Lehmann's bounds on three ¹A₁ levels of He₃H⁵⁺ (regular tetrahedron, R = 2.5 bohr)

Two electrons move in the continuum around fixed nuclei: He(1), He(2), He(3) and H form a regular tetrahedron of edge R, where R = 2.5. In atomic units Ĥ = h₁ + h₂ + 1/r₁₂, with h = −∇²/2 − 2/r_He(1) − 2/r_He(2) − 2/r_He(3) − 1/r_H. Energies omit the nuclear repulsion, 3·2/2.5 + 3·4/2.5 = 7.2. The point group is C3v, with He(1) at (0.72, 1.25, −0.29), He(2) at (0.72, −1.25, −0.29), He(3) at (−1.44, 0, −0.29) and H at (0, 0, 1.75). In the sector ¹A₁ (totally symmetric), the levels are E₀ ≤ E₁ ≤ …, with each multiplet counted once. Enclose the lowest few together.

Energy bounds are rounded outwards (lower ones and ρ down, upper ones up), and certified gaps are rounded up. Heights above E₀ and their percentages come from the printed bounds.

The states of h below −1.18 are counted by the eigenvalues above 1 of its Birman–Schwinger kernel. Expanding that in 2024 Sturmians, with a bound on the rest, shows that eigenvalue number 27 is at most 0.969, so there are only 26: 9×a₁ + 8×e + a₂. Gaussian orbitals |i⟩ approximate those, and 4×e + 2×a₁ + a₂ more allow for correlation. Bounds on their residuals prove h ≥ Σ eᵢ|i⟩⟨i| − 1.18(1 − P), where P projects on all 37. These are the main ones used below, with their radius about the centre of charge, their mean inverse distance from each kind of centre (which shows where they sit) and their e:

orbital | √⟨r²⟩ | ⟨1/r_He(1)⟩ | ⟨1/r_H⟩ | e
1a₁ | 1.48 | 0.88 | 0.45 | −4.257
1e | 1.64 | 0.97 | 0.41 | −3.926
2a₁ | 1.78 | 0.52 | 1.05 | −2.909
3a₁ | 1.83 | 0.65 | 0.39 | −2.444
2e | 2.1 | 0.55 | 0.42 | −2.324
4a₁ | 2.4 | 0.45 | 0.56 | −2.163
5a₁ | 2.6 | 0.48 | 0.58 | −1.808

Without repulsion a configuration has its bare energy, the sum of its e. A state with an electron outside P is only known to lie above −4.257 − 1.18 = −5.437, a ceiling on every bound from these orbitals. Bazley's projection restores part of the repulsion: by Cauchy–Schwarz, 1/r₁₂ is at least the operator that is (Q r₁₂ Q)⁻¹ on a set Q of configurations and 0 elsewhere, so that replacement lowers every level.

Alone in Q, a configuration is lifted by 1/⟨r₁₂⟩, which is less than its true ⟨1/r₁₂⟩, while the others stay at their bare energies. The lowest few are:

sector | configuration | bare | ⟨r₁₂⟩ | bare + 1/⟨r₁₂⟩ | ⟨1/r₁₂⟩
¹A₁ | (1a₁)² | −4.257 − 4.257 = −8.514 | 1.896 | −7.99 | 0.713
¹A₁ | (1e)² | −3.926 − 3.926 = −7.852 | 1.599 | −7.23 | 1.02
¹A₁ | 1a₁ 2a₁ | −4.257 − 2.909 = −7.166 | 2.176 | −6.71 | 0.578
¹A₁ | 1a₁ 3a₁ | −4.257 − 2.444 = −6.701 | 2.042 | −6.21 | 0.696
¹A₁ | 1a₁ 4a₁ | −4.257 − 2.163 = −6.420 | 2.580 | −6.03 | 0.502
¹A₁ | 1e 2e | −3.926 − 2.324 = −6.250 | 2.665 | −5.87 | 0.494
¹A₁ | 1a₁ 5a₁ | −4.257 − 1.808 = −6.065 | 2.855 | −5.71 | 0.456

That projection supplies a ρ ≤ Eₙ. Take the lowest n Ritz functions ψ of K correlated Gaussians, with upper bounds λ and residuals r = (Ĥ − λ)ψ. If their matrix of (Ĥ − x)(Ĥ − ρ) has k negative eigenvalues, then at least k levels lie between x and ρ, so Eₙ₋ₖ > x. That is Lehmann's bound. Even with half its kinetic energy, h is certified to stay above −7.5. So with T the electrons' kinetic energy and any s > 0, Ĥ + c ≥ (T + s)/2 for c = 15 + s/2. Dividing the product by Ĥ + c gives a weighted bound, in which (ρ + c)μ takes the place of ‖r‖² when x is near λ, for a certified μ ≥ 2⟨r|(T + s)⁻¹|r⟩. For comparison, "one by one" estimates the gap from applying that to single functions from the top down, each taking as its ρ the better of the result for the level above and Bazley's bound on it.

¹A₁ has 11·12/2 (a₁⊗a₁) + 12·13/2 (e⊗e) + 2·3/2 (a₂⊗a₂) = 147 configurations. With Q made from the lowest orbitals:

orbitals | size of Q | E₀ ≥ | E₁ ≥ | E₂ ≥ | E₃ ≥
1 | 1 | −7.987 | −7.852 | −7.166 | −6.701
3 | 2 | −7.975 | −7.166 | −7.055 | −6.701
4 | 4 | −7.974 | −7.056 | −6.701 | −6.678
5 | 7 | −7.966 | −7.042 | −6.677 | −6.420
8 | 13 | −7.958 | −7.027 | −6.672 | −6.160
13 | 25 | −7.957 | −7.008 | −6.660 | −6.156
18 | 44 | −7.956 | −7.006 | −6.652 | −6.147
26 | 82 | −7.954 | −6.999 | −6.649 | −6.137
30 | 103 | −7.952 | −6.985 | −6.646 | −6.134
37 | 147 | −7.948 | −6.958 | −6.638 | −6.122

Take n = 3, ρ = −6.122, s = 5 and c = 17.5. In brackets is each Ritz value's gap to its weighted lower bound, with both rounded outwards:

K | λ₀ | λ₁ | λ₂ | seconds
6 | −7.854 (2.096) | −6.782 (2.371) | −6.475 (2.147) | 0.6
12 | −7.902 (0.295) | −6.851 (0.889) | −6.561 (1.114) | 1.4
24 | −7.923 (0.058) | −6.877 (0.221) | −6.590 (0.393) | 3.6
48 | −7.927 (0.011) | −6.884 (0.047) | −6.599 (0.088) | 11
96 | −7.9281 (0.0019) | −6.8858 (0.0059) | −6.600 (0.014) | 41
192 | −7.92828 (0.00028) | −6.8860 (0.0011) | −6.6010 (0.0021) | 150

At K = 192, the certified gaps compare with the estimates from the matrix's diagonal alone:

level | ‖r‖²/(ρ − λ) | unweighted gap | μ(ρ + c)/(ρ − λ) | weighted gap | one by one
E₀ | 0.271/1.80628 ≈ 0.15 | 0.16 | 4.33×10⁻⁵·11.378/1.80628 ≈ 0.00027 | 0.00028 | 0.00044
E₁ | 0.307/0.7640 ≈ 0.40 | 0.42 | 6.87×10⁻⁵·11.378/0.7640 ≈ 0.0010 | 0.0011 | 0.0026
E₂ | 0.231/0.4790 ≈ 0.48 | 0.47 | 8.52×10⁻⁵·11.378/0.4790 ≈ 0.0020 | 0.0021 | 0.0020

level | leading configurations (uncertified) | best enclosure | height above E₀
E₀ | (1a₁)² 89%, (1e)² 9% | [−7.92856, −7.92828] | —
E₁ | (1e)² 72%, 1a₁ 2a₁ 14% | [−6.8871, −6.8860] | [1.04118, 1.04256] (±0.066%)
E₂ | 1a₁ 2a₁ 81%, (1e)² 10% | [−6.6031, −6.6010] | [1.32518, 1.32756] (±0.090%)